Lower bounds from spin-reflection positivity for an 11-site piece of the triangular lattice in the attractive Hubbard model

The sites, with one orbital each, lie on a triangular grid:

 1           2
   3   4   5   6
 7   8   9
  10  11

The 18 nearest-neighbour bonds are 3–4–5–6, 7–8–9, 10–11, 1–3, 2–5, 2–6, 3–7, 3–8, 4–8, 4–9, 5–9, 7–10, 8–10, 8–11 and 9–11. The Hamiltonian is H = −t Σ hᵢⱼ + U Σ nᵢ↑nᵢ↓, where hᵢⱼ = Σσ (c†ᵢσ cⱼσ + h.c.) hops along a bond. Here t = 1 and U = −3, so energies are in units of t.

E(N) is the lowest energy of this finite lattice model with N electrons. We certify E(6) and its even neighbours.

Bounds are rounded outwards (lower ones down, upper ones up), unless marked ≈. Differences and percentages come from the printed numbers, and errors marked < are rounded up.

Every multiplet of 6 electrons has a state with three of each spin. Its amplitudes form a 165×165 matrix W, indexed by the up and down occupations a and b. H acts as L(W) = TW + WT + D∘W, where T is the one-body operator for three spinless fermions, ∘ multiplies entries and D(a, b) = −3a·b. So D is minus a Gram matrix.

Replacing a Hermitian W by |W| can't raise that term and changes no other, so some lowest state has W₀ ⪰ 0 (Lieb). If W ≻ 0 and L(W) ⪰ eW, then E(6) tr(W₀W) = tr(W₀L(W)) ≥ e tr(W₀W). This matrix form of Barta's bound needs only 165×165 factorizations for 27,225 amplitudes. The one-electron levels are −3.846, −2.252, −1.294, −1, −0.067, 0.823, 1 (twice), 1.530, 2 and 2.107. W = 1 has L(W) = 2T − 9, so the lowest three give e ≈ 2×(−7.392) − 9 = −23.784. The best determinant found gives −17.72563 and a converged Lanczos vector −18.47057. Errors below are measured from the latter, as shares of the correlation energy between the two, 0.74494.

The matrix exp(−βT) is a number-projected BCS state, and multiplying its entries by exp(−gD), a Gutzwiller factor, keeps it positive. With tr W² = 1 and δ = 10⁻⁷ added to the diagonal, the largest e and the Rayleigh quotient bracket E(6) (a dash is below −100):

β | g = 0 | g = 0.05 | g = 0.1 | g = 0.2 | g = 0.3
0.3 | [−20.0, −16.1] | [−20.2, −15.6] | [−20.5, −15.0] | [−21.1, −13.8] | [−21.6, −12.7]
0.5 | [−30, −17.64] | [−19.26, −17.4] | [−19.6, −17.0] | [−20.2, −16.0] | [−20.7, −14.7]
0.7 | [−88, −17.95] | [−23.8, −18.04] | [−19.04, −17.92] | [−19.6, −17.1] | [−20.2, −15.9]
1.5 | [–, −17.70] | [−49, −18.11] | [−26.0, −18.33] | [−20.7, −18.20] | [−20.3, −17.3]
3 | [–, −17.54] | [−62, −17.98] | [−43, −18.25] | [−38, −18.24] | [−36, −17.53]
10 | [–, −17.48] | [–, −17.91] | [–, −18.19] | [–, −18.20] | [–, −17.53]

The best lower bound here, at β = 0.7 and g = 0.1, errs by 76%, and the best upper bound, at β = 1.5 and g = 0.1, by 19%. The latter state's own lower bound is worse than that of W = 1. Lanczos vectors grown from W = 1 needn't be positive, so δ is tuned for their lower bounds.

steps | least eigenvalue of W | δ | E(6) ≥ | error | E(6) ≤ | error
4 | −0.03 | 0.1 | −19.90 | 192% | −17.435 | 139%
8 | −0.004 | 0.03 | −19.25 | 105% | −18.397 | 9.9%
12 | −0.002 | 0.03 | −19.58 | 149% | −18.453 | 2.4%
16 | −4×10⁻⁴ | 0.01 | −18.84 | 50% | −18.4674 | 0.43%
24 | 2×10⁻⁵ | 3×10⁻⁴ | −18.511 | 5.4% | −18.47054 | 0.0040%
32 | 7×10⁻⁶ | 3×10⁻⁵ | −18.4774 | 0.92% | −18.47057 | <0.002%

After 78 Lanczos steps, W's eigenvalues begin 0.870, 0.305, 0.189, 0.151 and 0.146. With δ = 10⁻⁷ it proves −18.47058 ≤ E(6) ≤ −18.47057, in 0.09 s. Other sectors go the same way.

N | size of W | free electrons | E(N) ≥ | E(N) ≤ | E(N) − E(N − 2)
2 | 11 | −7.692 | −8.3279 | −8.3278 | –
4 | 55 | −12.196 | −14.0876 | −14.0875 | [−5.7598, −5.7596]
6 | 165 | −14.784 | −18.4706 | −18.4705 | [−4.3831, −4.3829]
8 | 330 | −16.784 | −22.5232 | −22.5231 | [−4.0527, −4.0525]
10 | 462 | −16.918 | −25.5459 | −25.5458 | [−3.0228, −3.0226]

So at N = 6 the next pair costs 0.3302 to 0.3306 more than the last, against 0.588 for free electrons.